Bounds on the spin states of a dimer of σ-, π- and δ-bonded ions with 12 electrons

The cluster has eight orbitals and 12 electrons, with model parameters in eV:
- ions A and B: orbitals σ, π, π′ and δ at ε = 0, with σ raised by 1; U = 3, J = 0.7
Each atom has Σ εᵢnᵢ + U Σ nᵢ↑nᵢ↓, plus Kanamori's (U − 5J/2)nᵢnⱼ − 2J Sᵢ·Sⱼ + J(c†ᵢ↑c†ᵢ↓cⱼ↓cⱼ↑ + h.c.) for each pair of its orbitals. The hopping −t Σσ (c†ᵢσ cⱼσ + h.c.) has t = 2.8 for A(σ)–B(σ); t = 1.4 for A(π)–B(π) and A(π′)–B(π′); t = 0.35 for A(δ)–B(δ).

E(S) is this finite model's lowest energy with total spin S, measured from 45.8 eV, the rounded minimum without hopping. Which spin is lowest, and how much of the Hilbert space does a proof need?

Bounds are rounded outwards (lower ones down, upper ones up, after a tiny safety margin that can shift even round values). Unless stated otherwise, differences and percentages come from the printed numbers.

Write n(s) for an atom with n electrons and spin s. The atomic multiplets used below are
- A and B: 4(2) at 6.4; 4(1) at 8.679; 4(0) at 10.079; 5(3/2) at 14.2 and 15.2; 5(1/2) at 15.676 and 16.3; 6(1) at 22.9 and 23.9; 6(0) at 23.612, 24.3 and 25.3; 7(1/2) at 32.5 and 33.5; 8(0) at 44

Sort the states of spin S into classes by the multiplet on each atom, merging classes that differ by a symmetry of the bond pattern. If a state's parts have lengths xₖ, then ⟨H⟩ ≥ Σ fₖxₖ² − 2Σ τₖₗxₖxₗ, where fₖ is class k's atomic energy and τₖₗ, for l < k, is the norm of the hopping between two classes. So this comparison matrix's lowest eigenvalue bounds E(S) from below. H also conserves the parity of the electron count in each of {A(σ), B(σ)}, {A(π), B(π)}, {A(π′), B(π′)} and {A(δ), B(δ)}, so each parity sector can have its own matrix, and E(S) is at least the least of their bounds. Numerically a lowest state lies in (even, odd, odd, even) for S = 0 and 1 and (odd, odd, odd, odd) for S = 2. There the matrix has 12 classes for S = 0, 14 classes for S = 1 and four classes for S = 2, of which the table lists the main ones.

class | A B | f | τ to earlier rows, S = 0 | τ to earlier rows, S = 1 | τ to earlier rows, S = 2 | x² at the bound, S = 1 | true weight
1 | 6(1) 6(1) | 0 | – | – | no such state | 0.204 | 0.207
2 | 7(1/2) 5(3/2) | 0.9 | no such state | 1.62 to 1 | no such state | 0.174 | 0.207
3 | 6(1) 6(1) | 1 | no such state | no such state | – | – | –
4 | 6(1) 6(0) | 1.4 | no such state | 1.62 to 2 | no such state | 0.149 | 0.138
5 | 6(1) 6(0) | 1.712 | no such state | 3.08 to 2 | no such state | 0.116 | 0.126
6 | 7(1/2) 5(3/2) | 32.5 + 15.2 − 45.8 = 1.9 | no such state | no such state | 2.01 to 3 | – | –
7 | 7(1/2) 5(3/2) | 33.5 + 14.2 − 45.8 = 1.9 | no such state | no such state | 4.96 to 3 | – | –
8 | 6(0) 6(0) | 2.8 | – | no such state | no such state | – | –
9 | 7(1/2) 5(1/2) | 3 | 2.42 to 1, 2.42 to 8 | 1.98 to 1, 2.29 to 4, 2.18 to 5 | no such state | 0.099 | 0.061
10 | 6(0) 6(0) | 3.112 | 3.77 to 9 | no such state | no such state | – | –
11 | 7(1/2) 5(1/2) | 3.376 | 4.61 to 1, 2.66 to 8, 2.02 to 10 | 3.76 to 1, 3.76 to 4, 2.02 to 5 | no such state | 0.182 | 0.196
12 | 8(0) 4(2) | 4.6 | no such state | no such state | 2.80 to 6, 2.01 to 7 | – | –
13 | 8(0) 4(1) | 6.879 | no such state | 3.08 to 2, 2.18 to 9, 1.93 to 11 | no such state | 0.043 | 0.047
14 | 8(0) 4(0) | 8.279 | 3.78 to 9, 1.93 to 11 | no such state | no such state | – | –
the rest | … | … | … | … | … | 0.033 | 0.018

With their entries unrounded, the whole matrices' lowest eigenvalues are at least −6.009, −6.754 and −4.407. Next, keep all states below a cut in f. Alone they give an upper bound. Keeping their coupling to the rest, whose own block is replaced by floors from its comparison matrix, gives a lower bound. For S = 1 the cuts keep 21, 152, 324 and 378 of 378 states. The last row is a verified diagonalization, and the others took 1.5 s in all.

method | E(0) | E(1) | E(2)
classes by charge alone | ≥ −6.806 | ≥ −7.557 | ≥ −5.404
classes by multiplet | ≥ −6.746 | ≥ −6.992 | ≥ −4.407
classes by multiplet and parity | ≥ −6.553 | ≥ −6.754 | ≥ −4.407
cut at 1 eV | [−6.553, 0.001] | [−6.754, −1.228] | [−4.407, −2.385]
cut at 3 eV | [−6.553, −1.695] | [−6.423, −2.778] | [−4.221, −3.826]
cut at 6 eV | [−5.705, −4.972] | [−6.174, −5.403] | [−4.221, −4.220]
cut at 10 eV | [−5.657, −5.623] | [−6.174, −6.173] | [−4.221, −4.220]
all states | [−5.6563, −5.6562] | [−6.1732, −6.1731] | [−4.2208, −4.2207]

For S = 1 the multiplet bound in the sector shown misses the last row's upper end by 0.5809 eV, or 9.4% of |E(1)|, which measures the gain from hopping. Making the true state's couplings between classes all negative accounts for 4% of the unrounded slack; that part is interference around loops of classes. The ground state is a triplet, and the singlet is 516.8 to 517.0 meV higher. Given its upper bound, the rows down to the cut at 6 eV already exclude the other spins shown.

With every hopping scaled, the bound by multiplet and parity and a numerical eigenvector give these brackets.

factor | E(0) | E(1) | E(2) | width/|E(1)|
0.25 | [−0.601, −0.533] | [−0.703, −0.620] | [−0.38217, −0.38216] | 13%
0.5 | [−2.225, −1.934] | [−2.517, −2.269] | [−1.425, −1.344] | 11%
1.5 | [−11.246, −9.675] | [−11.167, −10.252] | [−7.444, −7.150] | 8.9%
2 | [−16.053, −13.779] | [−15.636, −14.385] | [−10.500, −10.098] | 8.7%